Building Bazley's bound for ¹Ag, ³B₂u and ¹B₂u in He₂H₂⁴⁺ (60° rhombus, R = 1.5 bohr)

Two electrons move in the continuum around fixed nuclei: H(1), He(1), H(2) and He(2) go round a rhombus of side R, whose angle at H(1) is 60°, where R = 1.5. In atomic units Ĥ = h₁ + h₂ + 1/r₁₂, with h = −∇²/2 − 1/r_H(1) − 2/r_He(1) − 1/r_H(2) − 2/r_He(2). Energies omit the nuclear repulsion, 4·2/1.5 + 4/1.5 + 1/2.598 ≈ 8.385. The point group is D2h, with H(1) at (1.30, 0, 0), He(1) at (0, 0.75, 0), H(2) at (−1.30, 0, 0) and He(2) at (0, −0.75, 0). In each of the sectors ¹Ag (totally symmetric), ³B₂u (transforming like y) and ¹B₂u, the levels are E₀ ≤ E₁ ≤ …, with each multiplet counted once. Which configurations carry the lower bound on E₀?

Bounds are rounded outwards (lower ones down, upper ones up). Gaps and percentages come from the printed numbers.

The states of h below −0.84 are counted by the eigenvalues above 1 of its Birman–Schwinger kernel. Expanding that in 2024 Sturmians, with a bound on the rest, shows that eigenvalue number 30 is at most 0.972, so there are only 29: 7×ag + 5×b₂u + 5×b₃u + 5×b₁u + 2×b₁g + 2×b₃g + 2×b₂g + au. Gaussian orbitals |i⟩ approximate those, and 3×ag + b₃u + b₁g + b₂g + b₃g + b₂u more, marked °, allow for correlation. Bounds on their residuals prove h ≥ Σ eᵢ|i⟩⟨i| − 0.84(1 − P), where P projects on all 37. These are the main ones used below, with their radius about the centre of charge, their mean inverse distance from each kind of centre (which shows where they sit) and their e:

orbital | √⟨r²⟩ | ⟨1/r_H(1)⟩ | ⟨1/r_He(1)⟩ | e
1ag | 0.942 | 0.73 | 1.37 | −5.078
1b₂u | 1.12 | 0.64 | 1.47 | −4.079
1b₃u | 1.46 | 0.96 | 0.73 | −3.236
2ag | 1.8 | 0.89 | 0.74 | −2.538
3ag | 2.0 | 0.52 | 0.67 | −2.129
2b₂u | 2.5 | 0.42 | 0.59 | −1.798
5ag | 3.6 | 0.39 | 0.38 | −1.281
3b₂u | 3.0 | 0.41 | 0.41 | −1.191
6ag | 3.7 | 0.33 | 0.40 | −1.179
5b₂u | 4.5 | 0.27 | 0.33 | −1.027
8ag° | 2.6 | 0.66 | 0.87 | −0.685
9ag° | 2.6 | 0.63 | 0.93 | −0.581
10ag° | 2.5 | 0.78 | 0.97 | −0.352
6b₂u° | 2.6 | 0.54 | 1.23 | −0.333

Without repulsion a configuration has its bare energy, the sum of its e. A state with an electron outside P is only known to lie above −5.078 − 0.84 = −5.918, a ceiling on every bound from these orbitals. Bazley's projection restores part of the repulsion: by Cauchy–Schwarz, 1/r₁₂ is at least the operator that is (Q r₁₂ Q)⁻¹ on a set Q of configurations and 0 elsewhere, so that replacement lowers every level. A bound is set either by an eigenvalue of the matrix inside Q or by something left outside. Q starts from the lowest configuration. Each later step adds the lowest one outside if that holds the bound down, and otherwise the one that gains most at that step. The first few give a certificate: with their bare energies D on a diagonal and a rounded matrix M ≥ Q r₁₂ Q, completing squares in D + M⁻¹ − x leaves as many negative ones as there are eigenvalues below x. That is done with the exact M⁻¹ and shown rounded, without terms under 0.0005, and rounding M and x can leave it a little below the table's row for the same configurations. The conclusions use each table's last row, and not these short certificates.

¹Ag has 10·11/2 (ag⊗ag) + 6·7/2 (b₂u⊗b₂u) + 6·7/2 (b₃u⊗b₃u) + 5·6/2 (b₁u⊗b₁u) + 3·4/2 (b₁g⊗b₁g) + 3·4/2 (b₃g⊗b₃g) + 3·4/2 (b₂g⊗b₂g) + 1·2/2 (au⊗au) = 131 configurations. From above, 256 correlated Gaussians give −9.1777, which leaves 0.9783 to recover from bare (1ag)².

added to Q | its bare energy | bound set by | E₀ ≥ | recovered
(1ag)² | −5.078 − 5.078 = −10.156 | Q's matrix | −9.335 | 83.9%
(1b₂u)² | −4.079 − 4.079 = −8.158 | Q's matrix | −9.302 | 87.3%
1ag 3ag | −5.078 − 2.129 = −7.207 | Q's matrix | −9.289 | 88.6%
1ag 2ag | −5.078 − 2.538 = −7.616 | Q's matrix | −9.277 | 89.8%
1ag 8ag° | −5.078 − 0.685 = −5.763 | Q's matrix | −9.271 | 90.5%
1ag 5ag | −5.078 − 1.281 = −6.359 | Q's matrix | −9.263 | 91.3%
(1b₃u)² | −3.236 − 3.236 = −6.472 | Q's matrix | −9.259 | 91.7%
all 131 |  | Q's matrix | −9.221 | 95.6%

For the first three, with x = −9.29:

rows of M | rows of M⁻¹, to four decimals | diagonal of D + M⁻¹ − x
1.218  −0.326  0.251 | 0.8885  0.1878  −0.0837 | 0.0225
−0.326  1.416  −0.284 | 0.1878  0.7663  0.0841 | 1.8983
0.251  −0.284  2.027 | −0.0837  0.0841  0.5155 | 2.5985

The quadratic form is about 2.598(v₃ − 0.032v₁ + 0.032v₂)² + 1.896(v₂ + 0.100v₁)² + 0.0007v₁². Outside Q nothing is below 1ag 2ag at −7.616, so E₀ ≥ −9.29, against the table's −9.289.

³B₂u has 10·6 (ag⊗b₂u) + 6·3 (b₃u⊗b₁g) + 5·3 (b₁u⊗b₃g) + 3·1 (b₂g⊗au) = 96 configurations. From above, 256 correlated Gaussians give −8.4918, which leaves 0.6652 to recover from bare 1ag 1b₂u.

added to Q | its bare energy | bound set by | E₀ ≥ | recovered
1ag 1b₂u | −5.078 − 4.079 = −9.157 | Q's matrix | −8.554 | 90.6%
1b₂u 3ag | −4.079 − 2.129 = −6.208 | Q's matrix | −8.537 | 93.2%
1ag 2b₂u | −5.078 − 1.798 = −6.876 | Q's matrix | −8.533 | 93.8%
1b₂u 6ag | −4.079 − 1.179 = −5.258 | Q's matrix | −8.530 | 94.3%
1b₂u 9ag° | −4.079 − 0.581 = −4.660 | Q's matrix | −8.524 | 95.2%
1b₂u 8ag° | −4.079 − 0.685 = −4.764 | Q's matrix | −8.521 | 95.6%
1ag 6b₂u° | −5.078 − 0.333 = −5.411 | Q's matrix | −8.518 | 96.1%
all 96 |  | Q's matrix | −8.505 | 98.0%

For the first three, with x = −8.534:

rows of M | rows of M⁻¹, to four decimals | diagonal of D + M⁻¹ − x
1.658  −0.349  0.222 | 0.6279  0.0907  −0.0426 | 0.0049
−0.349  2.257  −0.341 | 0.0907  0.4653  0.0544 | 2.7913
0.222  −0.341  2.549 | −0.0426  0.0544  0.4033 | 2.0613

The quadratic form is about 2.791(v₂ + 0.032v₁ + 0.019v₃)² + 2.060(v₃ − 0.022v₁)² + 0.0010v₁². Outside Q nothing is below 1b₂u 2ag at −6.617, so E₀ ≥ −8.534, against the table's −8.533.

¹B₂u has 10·6 (ag⊗b₂u) + 6·3 (b₃u⊗b₁g) + 5·3 (b₁u⊗b₃g) + 3·1 (b₂g⊗au) = 96 configurations. From above, 256 correlated Gaussians give −7.9398, which leaves 1.2172 to recover from bare 1ag 1b₂u.

added to Q | its bare energy | bound set by | E₀ ≥ | recovered
1ag 1b₂u | −5.078 − 4.079 = −9.157 | Q's matrix | −8.163 | 81.7%
1b₂u 2ag | −4.079 − 2.538 = −6.617 | Q's matrix | −8.141 | 83.5%
1ag 2b₂u | −5.078 − 1.798 = −6.876 | Q's matrix | −8.118 | 85.4%
1ag 6b₂u° | −5.078 − 0.333 = −5.411 | Q's matrix | −8.106 | 86.3%
1ag 5b₂u | −5.078 − 1.027 = −6.105 | Q's matrix | −8.093 | 87.4%
1b₂u 10ag° | −4.079 − 0.352 = −4.431 | Q's matrix | −8.089 | 87.7%
1b₂u 9ag° | −4.079 − 0.581 = −4.660 | Q's matrix | −8.084 | 88.2%
all 96 |  | Q's matrix | −8.028 | 92.8%

For the first three, with x = −8.119:

rows of M | rows of M⁻¹, to four decimals | diagonal of D + M⁻¹ − x
1.006  −0.234  −0.259 | 1.0552  0.1357  0.1150 | 0.0172
−0.234  1.932  −0.132 | 0.1357  0.5369  0.0418 | 2.0389
−0.259  −0.132  2.533 | 0.1150  0.0418  0.4087 | 1.6517

The quadratic form is about 2.039(v₂ + 0.067v₁ + 0.021v₃)² + 1.651(v₃ + 0.068v₁)² + 0.0005v₁². Outside Q nothing is below 1ag 3b₂u at −6.269, so E₀ ≥ −8.119, against the table's −8.118.

Taking out of the full Q every configuration with an orbital of one symmetry lowers the bounds by:

orbitals | ¹Ag | ³B₂u | ¹B₂u
ag | 0.935 (to bare (1ag)²) | 0.652 (to bare 1ag 1b₂u) | 1.129 (to bare 1ag 1b₂u)
b₂u | 0.043 | 0.652 (to bare 1ag 1b₂u) | 1.129 (to bare 1ag 1b₂u)
b₃u | 0.012 | 0.002 | 0.015
b₁g | 0.002 | 0.002 | 0.015
b₁u | 0.006 | 0.001 | 0.010
b₃g | 0.001 | 0.001 | 0.010
b₂g | 0.001 | under 0.001 | under 0.001
au | under 0.001 | under 0.001 | under 0.001

The full bounds took 24 s. In the vector that attains each (uncertified), the slack comes from the projected repulsion and from replacing h by e. Those two parts reach from the unrounded bound up to that vector's own true energy, and so need not add up to the gap to the Gaussians' upper bound. That gap is also given relative to the ionization energy (the ion's ground energy, from a separate trial function, less this level's upper bound: −5.077 + 9.177 = 4.100 for ¹Ag, −5.077 + 8.491 = 3.414 for ³B₂u, −5.077 + 7.939 = 2.862 for ¹B₂u).

sector | leading weights | true − projected repulsion | ⟨h₁ + h₂⟩ − bare | gap
¹Ag | (1ag)² 0.975, (1b₂u)² 0.016, 1ag 2ag 0.0027 | 0.9233 − 0.8757 = 0.0476 | 0.0037 | 0.0433 (1.1%)
³B₂u | 1ag 1b₂u 0.996, 1b₂u 3ag 0.0018, 1ag 2b₂u 0.0010 | 0.6500 − 0.6402 = 0.0098 | 0.0038 | 0.0132 (0.39%)
¹B₂u | 1ag 1b₂u 0.975, 1ag 2b₂u 0.010, 1b₂u 2ag 0.0080 | 1.1598 − 1.0604 = 0.0994 | 0.0073 | 0.0882 (3.1%)